Is there a gap in a dipole-conserving chain of thin-torus type?

Each site of an infinite chain has the states |0⟩, |1⟩, and H = Σhᵢ, where hᵢ acts on 5 consecutive sites as P₁ + (1/4)P₂, with orthogonal projectors on
P₁: 2|01010⟩ − |10001⟩
P₂: the span of |00011⟩, |00110⟩, |00111⟩, |01001⟩, |01011⟩, |01100⟩, |01101⟩, |01110⟩, |01111⟩, |10010⟩, |10011⟩, |10110⟩, |10111⟩, |11000⟩, |11001⟩, |11010⟩, |11011⟩, |11100⟩, |11101⟩, |11110⟩, |11111⟩
Bound Δ, the infimum of the positive spectrum over all finite defects and domain walls between zero-energy states.

All bounds are rounded outwards (lower ones down, upper ones up). The percentage width comes from the printed bounds, as does the percentage after “at least”, which is rounded down.

The moves conserve the count N(1). Up to period 3, the repeating pattern on which no term acts is 0.

Upper bounds. H maps a finite defect in such patterns only to other shapes and positions of it, and any positive level among these is at least Δ. A search of thousands of defects for low levels gave these examples:
- …000 101 000… and …000 10001 000… form a closed class, which stays in place. On it 5H = [[4,−2], [−2,1]]. Here there is 1 zero mode, and the next level is 1.
- …000 100101 000…, …000 1010001 000… and …000 10001001 000… form a closed class, which stays in place. On it 10H = [[13,−4,0], [−4,10,−4], [0,−4,7]]. Here the lowest level is (10 − √41)/10 ≤ 0.3597.
- …000 1010000101 000…, …000 10001000101 000…, …000 10100010001 000…, …000 10000101001 000…, …000 10010100001 000… and …000 100010010001 000… form a closed class, which stays in place. On it 10H = [[16,−4,−4,0,0,0], [−4,12,0,−4,0,−4], [−4,0,12,0,−4,−4], [0,−4,0,13,0,0], [0,0,−4,0,13,0], [0,−4,−4,0,0,9]]. Here the lowest level is (17 − √129)/20 ≤ 0.2822.

On 6 sites, h₁+h₂ splits the strings on which it acts into connected classes:
000011 (and 9 more with this spectrum): 1/4
000110 (and 35 more with this spectrum): 1/2
001010 010001 (and 1 more with this spectrum): [[4,−2], [−2,1]]/5, eigenvalues 0, 1
010101 100011 (and 1 more with this spectrum): [[16,−8], [−8,9]]/20, characteristic polynomial 20x² − 25x + 4, eigenvalues (25 − √305)/40, (25 + √305)/40

On 9 sites, h₁+h₂+h₃+h₄+h₅ has these lowest classes:
000000011 (and 17 more with this spectrum): 1/4
000010101 000100011 (and 1 more with this spectrum): [[16,−8], [−8,9]]/20, characteristic polynomial 20x² − 25x + 4, eigenvalues (25 − √305)/40, (25 + √305)/40
000101001 001000101 (and 1 more with this spectrum): [[21,−8], [−8,4]]/20, characteristic polynomial 20x² − 25x + 1, eigenvalues (25 − √545)/40, (25 + √545)/40
001001010 001010001 010001001 (and 1 more with this spectrum): [[26,−8,0], [−8,20,−8], [0,−8,9]]/20, characteristic polynomial 200x³ − 550x² + 403x − 61, eigenvalues 0.204, 0.920, 1.63
001010010 010001010 010010001 (and 3 more with this spectrum): [[13,−4,0], [−4,10,−4], [0,−4,7]]/10, characteristic polynomial (x − 1)(100x² − 200x + 59), eigenvalues (10 − √41)/10, 1, (10 + √41)/10
001010011 010001011 (and 1 more with this spectrum): [[26,−8], [−8,9]]/20, characteristic polynomial 40x² − 70x + 17, eigenvalues (35 − √545)/40, (35 + √545)/40
100101001 101000101: [[13,−4], [−4,2]]/10, characteristic polynomial 10x² − 15x + 1, eigenvalues (15 − √185)/20, (15 + √185)/20

A short certificate, checked exactly, is M = 0.3{h₁,h₂} + 0.2{h₂,h₃} + 0.18{h₃,h₄} + 0.32{h₄,h₅} + 0.1{h₁,h₃} + 0.8{h₂,h₄} + 0.1{h₃,h₅} + 0.5{h₁,h₄} + 0.5{h₂,h₅} + {h₁,h₅} + ΣᵢΣ_P aᵢ(P) g(P) Pᵢ ≥ 0, where h = Σg(P) P:
projector | g | a₁, a₂, a₃, a₄, a₅ | g − Σa
P₁ | 1 | 0.31, 0.14, 0.03, 0.14, 0.31 | 0.07
P₂ | 1/4 | 0.1, 0.07, −0.15, 0.07, 0.09 | 0.07
The anticommutators have total weight 1 at each distance up to 4, as in H², and farther terms commute and have products ≥ 0. So the translates of M add up to at most H² − 0.07H, and Δ ≥ 0.07. On the tightest classes of connected states on which a term acts, M is
000000011 (and 8 more with this spectrum): 9/400
000010101 000100011: [[224,−176], [−176,165]]/2000, eigenvalues 0.00802, 0.186
000100100 (and 1 more with this spectrum): 1/400
000101001 001000101: [[173,−44], [−44,12]]/2000, eigenvalues 0.000380, 0.0921
001001000 (and 1 more with this spectrum): 1/200
001001010 001010001 010001001: [[986,−688,160], [−688,668,−292], [160,−292,201]]/2000, eigenvalues 0.000446, 0.127, 0.800
001010010 010001010 010010001 (and 1 more with this spectrum): [[356,−173,40], [−173,218,−157], [40,−157,146]]/500, eigenvalues 0.000193, 0.407, 1.03
001010011 010001011: [[1424,−472], [−472,201]]/2000, characteristic polynomial 50000x² − 40625x + 793, eigenvalues 0.0200, 0.792
010100100 100010100 100100010: [[981,−688,160], [−688,668,−292], [160,−292,206]]/2000, eigenvalues 0.00126, 0.127, 0.799
100101000 101000100: [[89,−22], [−22,6]]/1000, characteristic polynomial 20000x² − 1900x + 1, eigenvalues (19 − √353)/400, (19 + √353)/400
100101001 101000101: [[553,−64], [−64,12]]/2000, eigenvalues 0.00227, 0.280
101010000 110001000: [[112,−86], [−86,83]]/1000, characteristic polynomial 10000x² − 1950x + 19, eigenvalues 0.0103, 0.185
110010100 110100010: [[712,−236], [−236,103]]/1000, characteristic polynomial 25000x² − 20375x + 441, eigenvalues 0.0223, 0.793

Lower bounds. Let εₘ be the least nonzero level of m consecutive terms with open ends. Terms more than 4 apart commute, so their products are ≥ 0, and ‖h‖ ≤ 1. Squaring the block and adding its translates, as Knabe did, then gives Δ ≥ (mεₘ − 4²)/(m − 4), which no length below makes positive. More flexibly, a semidefinite program makes Σᵢⱼhᵢhⱼ/(m − |i − j|) − γΣhᵢ/m + Y⊗1 − 1⊗Y ≥ 0 on the block, where Y acts on the excited states of m − 1 terms, within each class of strings that they connect. Over all translates Y cancels and only distant products are missing, so H² ≥ γH and Δ ≥ γ.
m | largest matrix | εₘ ≥ | in the class of | unknowns in Y | γ | seconds
5 | 4 | 0.0413 | 000101001 | 267 | 0.121 | 1
6 | 6 | 0.0413 | 0000101001 | 575 | 0.134 | 3
7 | 6 | 0.0337 | 01010000101 | 1230 | 0.225 | 7

What mattered at m = 7. Each version of that inequality is limited by a worst block state (uncertified), whose products at distance 0, 1, … add up to about the best γ, in units of its energy. With Y = 0 it has 36, ≈0, 14, ≈0, 14, ≈0, 36% of its energy on successive terms (averaged over degenerate states), whereas Y forces equal shares.
version | % of its energy in the leading parts of h | products by distance | γ
Y = 0 | P₂: 67, P₁: 33 | 0.496, ≈0, −0.545, ≈0, −0.106, ≈0, ≈0 | none
no products beyond distance 4 | P₂: 75, P₁: 25 | 0.435, 0.189, −0.030, −0.222, −0.244 | 0.127
full | P₂: 74, P₁: 26 | 0.446, 0.185, −0.027, −0.154, −0.224, ≈0, ≈0 | 0.225

So 0.225 ≤ Δ ≤ 0.2822, a width of 20% of the upper bound. The level ε₇ ≤ 0.0338, with 41, ≈0, 9, ≈0, 9, ≈0, 41% of its energy on successive terms (averaged over its degenerate states), lies at least 84% below Δ: the ends put it inside the bulk gap.